The best order of 6 unequal inverse-square repellers on a ring

6 classical particles move on a circle of radius 1: 3 of kind A (charge q = 1), 1 of kind B (charge q = 2), 1 of kind C (charge q = 3) and 1 of kind D (charge q = 6). A pair at chord distance r adds qq′/r². Find the order in the ground state, and enclose its energy E₀.

Bounds, including the cost of other orders, are rounded outwards (lower ones down, upper ones up), and the closest rival's energy down and its slack up. Percentages come from the printed bounds.

Clusters first. Each pair is best off diametrically opposite, which gives AA 3 × 0.25, AB 3 × 0.5, AC 3 × 0.75, AD 3 × 1.5, BC 1 × 1.5, BD 1 × 3, CD 1 × 4.5. So E₀ ≥ 18. The sum of a triple's three such pair energies has the minimum (certified as below) AAA 1.000 (×1), AAB 1.640 (×3), AAC 2.250 (×3), AAD 4.000 (×3), ABC 3.547 (×3), ABD 6.204 (×3), ACD 8.311 (×3), BCD 11.638 (×1). Each pair lies in 4 triples, and dividing the total by 4 gives E₀ ≥ 22.62. The 15 clusters of 4, divided by 6, give 27.09. The 6 clusters of 5, divided by 4, give 31.64.

In a fixed cyclic order a pair's angle θ stays between 0 and 2π, and with r = 2 sin(θ/2) its energy has a second derivative of at least (1/8)qq′. Under shifts δ with Σqδ = 0, the pairs' Taylor terms ½ × (1/8)qq′(δ − δ′)² add up to (7/8)Σqδ², as Σq = 14. So trial angles with net torques G (per radian) bound their whole order by E ≥ E_trial − Σ (2/7)G²/q. Take ABACAD at 0, 51, 101, 157.5, 215.9, 288.4 degrees. For each later particle, a row gives the distance, the pair energy and the torque on that particle, each calculated from the angles.
A₁ | 0.861, 2.69775, 5.6559 | 1.543, 0.41988, 0.3461 | 1.962, 0.77967, 0.1551 | 1.903, 0.27624, −0.0895 | 1.17, 4.38372, −6.0782
B₂ | 0.845, 2.79945, 6.0035 | 1.603, 2.33642, 1.7447 | 1.983, 0.50878, 0.0674 | 1.754, 3.89922, −2.1348
A₃ | 0.947, 3.34774, 6.2305 | 1.686, 0.35186, 0.2246 | 1.996, 1.50627, −0.0974
C₄ | 0.976, 3.15117, 5.6383 | 1.819, 5.43892, 2.4844
A₅ | 1.183, 4.29004, 5.8509
particle | G | slack
A₁ | 0.0106 | 3.2×10⁻⁵
B₂ | −0.0249 | 8.9×10⁻⁵
A₃ | −0.0081 | 1.9×10⁻⁵
C₄ | 0.0076 | 5.5×10⁻⁶
A₅ | −0.0101 | 2.9×10⁻⁵
D₆ | 0.0249 | 3.0×10⁻⁵
The rows' pair energies sum to 8.55726 + 9.54387 + 5.20587 + 8.59009 + 4.29004. The minimum for ABACAD is therefore in [36.18692, 36.18713].

trial for ABACAD | lower | upper | gap/E₀
equal spacing | 14 | 38 | 66%
equilibrium rounded to 5° | 35.85 | 36.24 | 1.1%
equilibrium rounded to 1° | 36.132 | 36.191 | 0.16%
equilibrium rounded to 0.1° | 36.18692 | 36.18713 | 0.00058%
Measured from the final upper bound, the cluster bounds leave 50%, 37%, 25% and 13%.

The closest rival, AACBAD, taken at 0, 41.8, 98.2, 165.9, 217.3, 289.1, has the torques 0.013, −0.028, 0.033, −0.01, 0.007, −0.014, so it can't go below its energy less its slack, 36.2198 − 0.0005 = 36.2193. Certifying all 10 orders (up to rotation and reflection) at their equilibria, in interval arithmetic, took under 0.01 s.
rank | order | spacings, each to the nearest degree | E, at least
1 | ABACAD | 51, 50, 57, 58, 73, 72 | 36.18711
2 | AACBAD | 42, 56, 68, 51, 72, 71 | 36.2198
3 | AABCAD | 41, 50, 67, 59, 73, 71 | 36.2847
4 | AACABD | 42, 56, 57, 51, 84, 71 | 36.353
5 | AABDAC | 41, 50, 84, 72, 58, 56 | 36.462
6 | AAACBD | 41, 40, 56, 68, 85, 70 | 36.567
7 | AABACD | 41, 49, 50, 57, 93, 70 | 36.646
8 | AABADC | 40, 49, 51, 71, 93, 56 | 36.689
9 | AAABCD | 41, 40, 49, 67, 93, 70 | 36.830
10 | AAABDC | 40, 40, 49, 83, 93, 56 | 37.007
The first equilibrium's energy is at most 36.18712. So 36.18711 ≤ E₀ ≤ 36.18712, and the ground state is ABACAD. Any inequivalent order costs at least 0.032 more, about 0.088% of E₀.